Delsarte–Yudin and Cohn–Woo three-point bounds for 18 particles on the sphere S³ with the logarithmic repulsion −ln r

N = 18 classical particles lie on the unit sphere in ℝ⁴, and r is the chord between two. The energy E sums −ln r over all 153 pairs, and E₀ is its minimum.

Bounds are rounded outwards (lower ones down, upper ones up). The percentages that pairs and triples leave or close come from the printed bounds, and shares of the slack are rounded so that they add up.

With t = x·y = 1 − r²/2, a pair has f(t) = −½ ln(2 − 2t). The zonal polynomials of S³ are P₁ = t, P₂ = (4t² − 1)/3, P₃ = 2t³ − t, P₄ = (16t⁴ − 12t² + 1)/5, P₅ = (16t⁵ − 16t³ + 3t)/3, … By the addition theorem, each structure factor S_k = 1 + (1/9) Σ_pairs P_k(t) is a sum of squares. For h = Σ c_k P_k,
E = 162 c₀ − 9 h(1) + Σ_pairs (f − h) + 9 Σ_(k≥1) c_k S_k,
so E₀ ≥ 162 c₀ − 9 h(1) if h ≤ f and c₁, c₂, … ≥ 0.

Where should h touch f? The uniform moments are ⟨t^j⟩ = 0, 1/4, 0, 1/8, 0, … If S₁ to S_m vanished, a particle's 17 partners would have Σ t^j = 18⟨t^j⟩ − 1 = −1, 7/2, −1, 5/4, −1, … up to j = m. Rule m, the Gauss or Radau quadrature for these sums, puts w partners at each root t of a polynomial. As f's derivatives are nonnegative, its Hermite interpolant there is an h ≤ f. Each has c_k ≥ 0, and proves E₀ ≥ 9 Σ w f. The last column is the rule's own 1 + Σ w P_(m+1)(t), which no real configuration can make negative. All entries are calculated from the unrounded t and w.
m | polynomial | t (w) | f(t) | lower bound | S_(m+1)
1 | 17t + 1 | −1/17 (17) | −0.3752 | −57.40 | −4.6
2 | (t + 1)(32t − 5) | −1 (3.16), 5/32 (13.84) | −0.6931, −0.2616 | −52.31 | −4.2
3 | 26t² + 6t − 5 | −0.569 (7.44), 0.338 (9.56) | −0.5717, −0.1403 | −50.353 | −1.1
4 | (t + 1)(30t² + 2t − 5) | −1 (0.78), −0.443 (7.71), 0.376 (8.5) | −0.6931, −0.5299, −0.1106 | −50.1334 | 0.80
At m = 5, 4t³ + 6t² − 1 has a root outside (−1, 1). Rule 4 has S₆ = 4.2, S₇ = −0.39, S₈ = 0.29, S₉ = 0.47, S₁₀ = 1.9. Imposing S_k ≥ 0 up to k = 18 gives −50.1281.

For an explicit h of degree 4, round the nodes to −1, −0.4, −0.4, 0.4, 0.4 (doubled where h is tangent). Calculated unrounded and shown to 6 decimals, f's divided differences are
order 0: −0.693147, −0.51481, −0.51481, −0.091161, −0.091161
order 1: 0.297229, 0.357143, 0.529561, 0.833333
order 2: 0.099856, 0.215523, 0.379715
order 3: 0.082619, 0.20524
order 4: 0.087587
h = −0.693147 + 0.297229(t + 1) + 0.099856(t + 1)(t + 0.4) + 0.082619(t + 1)(t + 0.4)² + 0.087587(t + 1)(t + 0.4)²(t − 0.4)
= −0.348362 + 0.496723t + 0.269591t² + 0.20524t³ + 0.087587t⁴
= −0.270016 + 0.599343 P₁ + 0.251461 P₂ + 0.10262 P₃ + 0.027371 P₄.
Here f − h = (t + 1)(t + 0.4)²(t − 0.4)² f⁽⁵⁾(ξ)/120 ≥ 0, h(1) = 0.710779 and E₀ ≥ −50.14.

Could real particles follow rule 4? Call its shells A, B, C. The polynomials ℓ_a = Σ ℓ_ak P_k that are 1 on shell a and 0 on the others are 0.1087 + 0.087 P₁ + 0.9783 P₂, 0.2767 − 1.3668 P₁ − 1.6435 P₂, 0.6146 + 1.2798 P₁ + 0.6652 P₂. Sums of their products would be uniform averages, so a pair in shell c, at t, would carry 18 Σ ℓ_ak ℓ_bk P_k(t)/n_k − ℓ_a(1)δ_bc − ℓ_b(1)δ_ac triangles with the other sides a and b, where n_k = 1, 4, 9 counts harmonics. The table uses the unrounded t and ℓ, and takes each triangle on one of its sides.
ab on c | Gram determinant | count
AA on A | −4 | −0.255
AB on A | −2.082 | 0.594
AC on A | −0.389 | −0.556
BB on A | −0.785 | −1.626
BC on A | −0.004 | 8.746
CC on A | −0.566 | 0.314
BB on B | 0.238 | 2.734
BC on B | 0.614 | 4.145
CC on B | 0.395 | 3.471
CC on C | 0.682 | 4.325
The count is negative for AA on A, AC on A and BB on A. The count is positive, although a negative determinant forbids the triangle, for AB on A, BC on A and CC on A.

For three distinct particles x, y, z let u = x·y, v = x·z, p = y·z − uv and q = (1 − u²)(1 − v²). The zonal polynomials of the azimuths about x become Q₀ = 1, Q₁ = p, Q₂ = (3p² − q)/2, Q₃ = (5p³ − 3pq)/2, Q₄ = (35p⁴ − 30p²q + 3q²)/8, Q₅ = (63p⁵ − 70p³q + 15pq²)/8, … Averaged over triples, M_k[i, j] = 16⟨u^i v^j Q_k⟩ + ⟨u^(i+j) (1 − u²)^k⟩ is positive semidefinite, by the same addition theorem, and the Gram determinant requires q ≥ p². A semidefinite program adds this up to total degree D, and interval arithmetic verifies its bound.
D | moments | nearest shells t (w) with w > 0.06, uncertified | lower bound | seconds
8 | 40 | −1 (0.6), −0.76 (0.9), −0.41 (7.2), 0.26 (0.3), 0.38 (8.1) | −50.1145 | 0.1
10 | 66 | …, −0.81 (0.6), −0.47 (5.4), −0.26 (2.2), 0.35 (4), 0.41 (4.3) | −50.0951 | 0.2
12 | 101 | …, −0.46 (4.2), −0.34 (2.9), 0.11 (0.5), 0.39 (7.8), 0.53 (0.1) | −50.0869 | 0.7
14 | 146 | …, −0.63 (1.4), −0.4 (6), −0.15 (0.6), 0.26 (0.9), 0.4 (7.3) | −50.0829 | 2.4
16 | 203 | …, −0.46 (4.8), −0.3 (2.1), 0.06 (0.8), 0.35 (2.4), 0.41 (5.3) | −50.0756 | 16

The best of 1000 numerical descents has, numerically, 5 kinds of site (4 + 4 + 4 + 4 + 2), with t from −1 to 0.496. Its verified energy gives −50.0756 ≤ E₀ ≤ −50.0344. Random positions average −38.25, so the correlation energy (the amount that the upper bound saves) is 11.78. Pairs alone leave 0.80% of the correlation energy. Triples close 14.5% of that at D = 8, 35.2% at D = 10, 44.0% at D = 12, 48.2% at D = 14 and 56.0% at D = 16, leaving 0.35%.

At D = 10 the gain over pairs (uncertified) falls to 9% without M₁, 37% without M₂ and 18% without M₃. It stays above 95% without any one of q ≥ p², M₀, M₄ and M₅. At D = 16, S₁ to S₈ are 0, 0.00075, 0.00019, 0.082, 1.0, 3.3, 0.37, 0.37 in the relaxed optimum (where 0 means under 10⁻⁴) and 0, 0.0032, 0.00012, 0.11, 1.2, 2.9, 0.42, 0.49 in the trial. On the trial, the certificate's slack comes from penalized triangles (37%), M₂ (24%), M₃ (11%), M₄ (11%), M₁ (8%), M₇ (6%) and smaller terms (3%). No pair's slack can exceed the gap, so interval bounds on it show that a ground state has every r ≥ 0.38.